Magnetization curves of an Ising model on the honeycomb lattice, with J₁, J₂, J₃ and J₄

The infinite honeycomb lattice consists of the integer points (x, y) with x − y not divisible by 3, with metric R² = x² + xy + y². Each site has a spin σ = ±1, and H = Σ J σᵢσⱼ, counting each pair once, with couplings labelled by symmetry class.

class | R² | example | pairs per site
1 | 1 | (1,0) to (0,1) | 3/2
2 | 3 | (2,0) to (0,1) | 3
3 | 4 | (−1,0) to (1,0) | 3/2
4 | 7 | (−2,0) to (0,1) | 3

Bound the least energy per site E₀ at each magnetization M from 0 to 1, for (J₁, J₂, J₃, J₄) = (5, 2, 2, 2) and (12, 1, −3, 1).

With spatial averages M = ⟨σ⟩ and C = ⟨σᵢσⱼ⟩, the energy per site is E = (3/2)J₁C₁ + 3J₂C₂ + (3/2)J₃C₃ + 3J₄C₄. An inequality that holds in every state of a small cluster can be averaged over all the cluster's symmetry images. That makes it a linear constraint on these moments in any configuration, periodic or not. Below, a, b, c, … are the values on a cluster's sites, in order, and brackets give the classes of their pairs. Coexisting domains of two structures attain the chord between their points (M, E). Kanamori's method proves a chord to be E₀ by writing E minus the chord as a sum of nonnegative terms.

For (5, 2, 2, 2), E = (15/2)C₁ + 6C₂ + 3C₃ + 6C₄. A search of periodic cells suggests these structures, with moments (M, C₁, C₂, C₃, C₄):
I: σ = −1 only where x − y ≡ 2 mod 3 (2-site cell); (0, −1, 1, −1, −1); E = −21/2
II: σ = −1 only at (2,0), (0,1), with periods (3,0), (0,3) (6-site √3×√3 cell); (1/3, −1/3, 1/3, −1/3, −1/3); E = −7/2
III: σ = −1 only at (1,0), with periods (3,0), (0,3) (6-site √3×√3 cell); (2/3, 1/3, 1/3, 1/3, 1/3); E = 15/2
IV: σ = +1 everywhere; (1, 1, 1, 1, 1); E = 45/2

On the pair a (1,0), b (0,1) [in class 1], L₁ = ⟨(1−a)(1−b)⟩ = 1 − 2M + C₁ ≥ 0.
On the 4-site cluster a (1,0), b (2,0), c (3,1), d (0,2) [ab in class 1; ad, bc in 2; bd in 3; ac, cd in 4], ⟨(a+b+c+d−1)²⟩ = 5 − 8M + 2C₁ + 4C₂ + 2C₃ + 4C₄ ≥ 1, as the sum is odd, so L₂ = 2 − 4M + C₁ + 2C₂ + C₃ + 2C₄ ≥ 0.
Chord I–II is exact, as E − (21M − 21/2) = (9/2)L₁ + 3L₂ ≥ 0.
On (−2,0), (0,1) [in class 4], L₃ = ⟨(1−a)(1−b)⟩ = 1 − 2M + C₄ ≥ 0.
On (−1,0), (1,0) [in class 3], L₄ = ⟨(1−a)(1−b)⟩ = 1 − 2M + C₃ ≥ 0.
On a (1,−1), b (1,0), c (2,0), d (−1,1), e (0,1), f (0,2) [ab, bc, be, de, ef in 1; ac, ae, bd, bf, ce, df in 2; ad, cf in 3; af, cd in 4], ⟨(a+b+c+d+e+f−3)²⟩ = 15 − 36M + 10C₁ + 12C₂ + 4C₃ + 4C₄ ≥ 1, so L₅ = 7 − 18M + 5C₁ + 6C₂ + 2C₃ + 2C₄ ≥ 0.
Chord II–III is exact, as E − (33M − 29/2) = (5/2)L₁ + 4L₃ + L₄ + L₅ ≥ 0.
On (2,0), (0,1) [in class 2], L₆ = ⟨(1−a)(1−b)⟩ = 1 − 2M + C₂ ≥ 0.
Chord III–IV is exact, as E − (45M − 45/2) = (15/2)L₁ + 6L₃ + 3L₄ + 6L₆ ≥ 0.

So in a field, with energy E − hM, M = 0 for 0 < h < 21, M = 1/3 for 21 < h < 33, M = 2/3 for 33 < h < 45 and M = 1 for h > 45. A linear program at fixed M also bounds E₀, starting from the range that the one-site moment leaves each term alone (Fréchet's inequalities). The table gives its bound at the M of I, II and III as larger clusters are admitted, and the worst gap there, relative to the 21/2 by which I beats a random arrangement with the same M, which has E = 0.

M | 0 | 1/3 | 2/3 | gap
each term alone (Fréchet) | −45/2 | −15/2 | 15/2 | 114%
plus L on ≤ 4 sites | −21/2 | −7/2 | 15/2 | 0
plus L on ≤ 6 sites | −21/2 | −7/2 | 15/2 | 0

For (12, 1, −3, 1), E = 18C₁ + 3C₂ − (9/2)C₃ + 3C₄. The candidates are:
I: M = 0, E = −27/2
V: σ = −1 only at (2,−5), (0,−4), (3,−4), (1,−3), (4,−3), (−1,−2), (2,−2), (−3,−1), (0,−1), (4,−1), (6,−1), (−5,0), (−2,0), (2,0), (7,0), (11,0), (−9,1), (−4,1), (0,1), (3,1), (5,1), (8,1), (−8,2), (−2,2), (1,2), (6,2), (−4,3), (−1,3), (2,3), (4,3), (−3,4), (0,4), (5,4), (−5,5), (−2,5), (1,5), (3,5), (−4,6), (−1,6), (0,7), (1,9), (1,11), with periods (7,7), (−7,14) (98-site 7×7 cell); (1/7, −5/7, 25/49, −11/49, −15/49); E = −1101/98
VI: σ = −1 only at (1,−7), (0,−4), (4,−4), (1,−3), (−1,−2), (2,−2), (0,−1), (−7,0), (−2,0), (2,0), (4,0), (8,0), (−4,1), (0,1), (5,1), (9,1), (−2,2), (1,2), (3,2), (−4,3), (−1,3), (4,3), (−3,4), (0,4), (2,4), (−2,5), (3,5), (1,6), (0,8), (0,10), with periods (6,6), (−6,12) (72-site 6×6 cell); (1/6, −2/3, 4/9, −1/9, −2/9); E = −65/6
VII: σ = −1 only at (1,−3), (2,−2), (0,−1), (−2,0), (2,0), (4,0), (8,0), (−6,1), (0,1), (5,1), (−2,2), (1,2), (3,2), (−1,3), (4,3), (−3,4), (0,4), (2,4), (1,6), (1,8), with periods (5,5), (−5,10) (50-site 5×5 cell); (1/5, −3/5, 9/25, 1/25, −3/25); E = −513/50
VIII: σ = −1 only at (2,−2), (0,−1), (−2,0), (2,0), (4,0), (0,1), (5,1), (−2,2), (1,2), (3,2), (−1,3), (0,4), with periods (4,4), (−4,8) (32-site 4×4 cell); (1/4, −1/2, 1/4, 1/4, 0); E = −75/8
IX: σ = −1 only at (0,−1), (5,0), (0,1), (2,1), (1,3), (1,5), with periods (3,3), (−3,6) (18-site 3×3 cell); (1/3, −1/3, 1/9, 5/9, 1/9); E = −47/6
X: σ = −1 only at (0,1), (2,1), with periods (2,2), (−2,4) (8-site 2×2 cell); (1/2, 0, 0, 1, 0); E = −9/2
IV: M = 1, E = 39/2

On (−1,0), (1,0), (0,1) [bc in 1; ac in 2; ab in 3], (b+c−a)² ≥ 1 gives L₇ = 1 + C₁ − C₂ − C₃ ≥ 0.
On (1,0), (2,0), (0,1) [ab, ac in 1; bc in 2], (a+b+c)² ≥ 1 gives L₈ = 1 + 2C₁ + C₂ ≥ 0.
On the parallelogram a (1,0), b (2,0), c (−1,1), d (0,1) [ab, ad, cd in 1; ac, bd in 2; bc in 4], ⟨(a+b+c+d−1)²⟩ = 5 − 8M + 6C₁ + 4C₂ + 2C₄ ≥ 1, so L₉ = 2 − 4M + 3C₁ + 2C₂ + C₄ ≥ 0.
On a (2,−3), b (0,−2), c (2,−2), d (0,−1), e (1,−1), f (3,−1), g (4,−1), k (1,0), l (2,0), m (−1,1), o (0,1), p (2,1), r (3,1), s (−2,2), t (0,2), u (−1,3), add these lines, whose means follow the arrows:
  −(a + b + c + d + f + g + m + p + r + s + t + u) − 2(e + k + l + o) → −20M
  5(ac + bd + fg + ms + pr + tu) + 4(ce + de + fl + lp + mo + ot) + 2(ek + kl + ko) → 60C₁
  ae + be + gl + lr + os + ou − (ck + dk + fk + km + kp + kt) − 4(ab + cf + dm + el + eo + gr + lo + pt + su) → −36C₂
  −2(ad + bc + fr + gp + mu + st) − 3(cl + do + ef + em + lt + op) → −30C₃
  −(af + ak + bk + bm + cg + co + dl + ds + ep + et + fo + gk + kr + ks + ku + lm + pu + rt) → −18C₄
  2(ag + bs + ru) − (ao + bl + er + eu + go + ls) → 0, in a further class 6, with R² = 12
Over 2¹⁶ states the least sum is −52, so L₁₀ = 26 − 10M + 30C₁ − 18C₂ − 15C₃ − 9C₄ ≥ 0.
Chord I–V is not proved: E − ((111/7)M − 2091/154) = (159/154)L₁ + (603/154)L₇ + (141/154)L₈ + (258/77)L₉ + (3/77)L₁₀ ≥ 0 falls 6/77 short, at moments (1/11, −9/11, 7/11, −5/11, −5/11) for which no structure was found.
Chord V–VI is not proved: E − ((118/7)M − 2105/154) = (75/154)L₁ + (249/77)L₇ + (18/77)L₈ + (579/154)L₉ + (13/154)L₁₀ ≥ 0 falls 2/77 short.
Chord VI–VII is exact, as E − ((86/5)M − 137/10) = (3/10)L₁ + 3L₇ + (39/10)L₉ + (1/10)L₁₀ ≥ 0.
On a (0,−2), b (2,−2), c (0,−1), d (1,−1), e (3,−1), f (−1,0), g (1,0), k (2,0), l (−1,1), m (0,1), o (2,1), p (−2,2), r (0,2), add:
  −(c + d + l + m) − 2(a + g + k + p) → −12M
  4(ac + cf + fl + gk + lp) + 3(cd + dg + gm + lm) + 2(ek + ko) + bd + mr → 38C₁
  2(af + fp) + ad + mp − (be + or) − 2(cl + dm) − 3(df + fm) − 4(cg + gl) → −14C₂
  −(bk + kr) − 5(cm + dl) − 6fg → −18C₃
  al + cp − (ag + bf + ck + fr + gp + kl) − 2(do + em) → −8C₄
  ce + lo − (am + dp) → 0, in a further class 5, with R² = 9
  2ap + ak + kp − 2(co + el) → 0, in class 6
  ef + fo − (ae + op) → 0, in a further class 7, with R² = 13
Over 2¹³ states the least sum is −30, so L₁₁ = 15 − 6M + 19C₁ − 7C₂ − 9C₃ − 4C₄ ≥ 0.
Chord VII–VIII is exact, as E − ((177/10)M − 69/5) = (6/5)L₁ + (63/20)L₇ + (18/5)L₉ + (3/20)L₁₁ ≥ 0.
On a (3,−2), b (0,−1), c (1,−1), d (1,0), e (2,0), f (−1,1), g (0,1), k (2,1), l (0,2), add:
  2a − (b + c + e + f + k + l) − 2(d + g) → −8M
  3(bc + ek + fg + gl) + 2(cd + de) → 16C₁
  2fl + bd + dk − (cg + df + dl + eg) − 2(ac + ae + bf + kl) → −8C₂
  −(bg + gk) − 2(ad + cf + el) → −8C₃
  −(cl + ef) − 2(ab + ak) → −6C₄
Over 2⁹ states the least sum is −14, so L₁₂ = 7 − 4M + 8C₁ − 4C₂ − 4C₃ − 3C₄ ≥ 0.
Chord VIII–IX is exact, as E − ((37/2)M − 14) = (5/4)L₁ + (7/2)L₇ + (15/4)L₉ + (1/4)L₁₂ ≥ 0.
On a (0,−1), b (1,0), c (2,0), d (0,1) [bc, bd in 1; ab, cd in 2; ad in 3; ac in 4], ⟨(b+c+d−a−1)²⟩ = 5 − 4M + 4C₁ − 2C₃ − 2C₄ ≥ 1, so L₁₃ = 2 − 2M + 2C₁ − C₃ − C₄ ≥ 0.
Chord IX–X is exact, as E − (20M − 29/2) = (5/2)L₁ + 4L₇ + (7/2)L₉ + (1/2)L₁₃ ≥ 0.
Chord X–IV is exact, as E − (48M − 57/2) = 18L₁ + 3L₃ + 3L₆ + (9/2)(1 − C₃) ≥ 0.
So M = 1/5 for 86/5 < h < 177/10, M = 1/4 for 177/10 < h < 37/2, M = 1/3 for 37/2 < h < 20, M = 1/2 for 20 < h < 48 and M = 1 for h > 48. This leaves out the structures next to an unproved chord. At M = 0 the linear program's bound, with Fréchet's inequalities always kept, drops from −27/2 to −1791/118 without L₇, −137/10 without L₈ and −29/2 without L₉. No other single L matters there.

The searches whose results were kept took 3 s.